Levels of a power-law potential, bounded by its classical partition function

In the continuum in three dimensions, H = −∇² + V(r) (ħ = 1, mass ½), with V(r) = r^(5/4). Bound the lowest level E for ℓ = 0, 1, 2, 4, 5, 6 and 10, from integrals of the Boltzmann factor e^(−tV). Errors, in brackets, are relative to the kinetic energy.

Bounds are rounded outwards (lower ones down, upper ones up). Errors come from the printed numbers, unless stated otherwise.

Dividing out r^ℓ makes each of these levels a ground state in D = 3 + 2ℓ dimensions. There the classical partition function is Z = cJ/t^(D/2), with J = ∫r^(D−1) e^(−tV) dr and c = 2^(1−D)/Γ(D/2). Golden–Thompson gives e^(−tE) ≤ Z for every t (Symanzik's bound). One can instead bound the kinetic energy by the density's entropy (log-Sobolev), and then use Gibbs' variational principle. That raises the bound to E ≥ (D ln(e/2) − ln Z)/t, which is exact for an oscillator. For comparison, Hardy's inequality gives E ≥ min[V + 0.25(D − 2)²/r²]. From above, ψ = e^(−tV/2) has the energy ⟨V⟩ + 0.25t²⟨V′²⟩, where V′ = 1.25r^(1/4). Integrals are enclosed in interval arithmetic, and errors are measured from the middle of a validated node count's interval.

For ℓ = 0, D = 3, c = 1/(2√π), J = 4Γ(12/5)/(5t^(12/5)) and 2.5354 < E < 2.5355, with a kinetic energy near 0.975.
- Hardy's inequality gives the minimum of V + 0.25/r², at r ≈ 0.75, so E ≥ 1.142 (143%).
- Symanzik, at t = 2: J ≈ 0.1883 and ln Z ≈ −3.975, so E ≥ 1.987 (56%).
- Log-Sobolev, at t = 1.55: J ≈ 0.34712, so tE is at least about 0.9206 + 2.9810, and E ≥ 2.517 (1.9%). Numerically, Gibbs' step causes 80% of the unrounded error.
- The trial state, at t = 1.5: ⟨V⟩ ≈ 1.6000 and ⟨V′²⟩ ≈ 1.79310, so E ≤ 2.609 (7.5%).

The log-Sobolev bound in the other sectors:
ℓ | c | t | J | ln Z | lower
1 | 1/(12√π) | 1.7 | 0.57471 | −4.9377 | 3.807 (1.3%)
2 | 1/(120√π) | 1.8 | 1.8316 | −6.8119 | 4.977 (1.0%)
4 | 1/(30240√π) | 2 | 47.276 | −10.8456 | 7.110 (0.65%)
5 | 1/(665280√π) | 2.1 | 321.03 | −13.0314 | 8.104 (0.58%)
6 | 1/(17297280√π) | 2.15 | 3273.3 | −14.8859 | 9.064 (0.49%)
10 | 1/(28158588057600√π) | 2.36 | 1.2353×10⁸ | −22.7839 | 12.644 (0.33%)

The other two lower bounds, the trial state's upper bound, and the true level with its uncertified kinetic energy:
ℓ | Hardy | Symanzik | trial state | E between | ⟨T⟩
1 | 2.65 (80%) | 3.00 (56%) | 3.896 (4.8%) | 3.8256 and 3.8257 | 1.47
2 | 3.93 (56%) | 3.93 (56%) | 5.062 (3.4%) | 4.9965 and 4.9966 | 1.92
4 | 6.19 (34%) | 5.61 (55%) | 7.188 (2.2%) | 7.1278 and 7.1279 | 2.74
5 | 7.22 (29%) | 6.40 (55%) | 8.182 (1.9%) | 8.1220 and 8.1221 | 3.12
6 | 8.21 (25%) | 7.15 (55%) | 9.140 (1.7%) | 9.0810 and 9.0811 | 3.49
10 | 11.88 (16%) | 9.98 (55%) | 12.712 (1.1%) | 12.6600 and 12.6601 | 4.87

Hardy beats Symanzik for ℓ = 4, 5, 6 and 10, but never beats log-Sobolev here.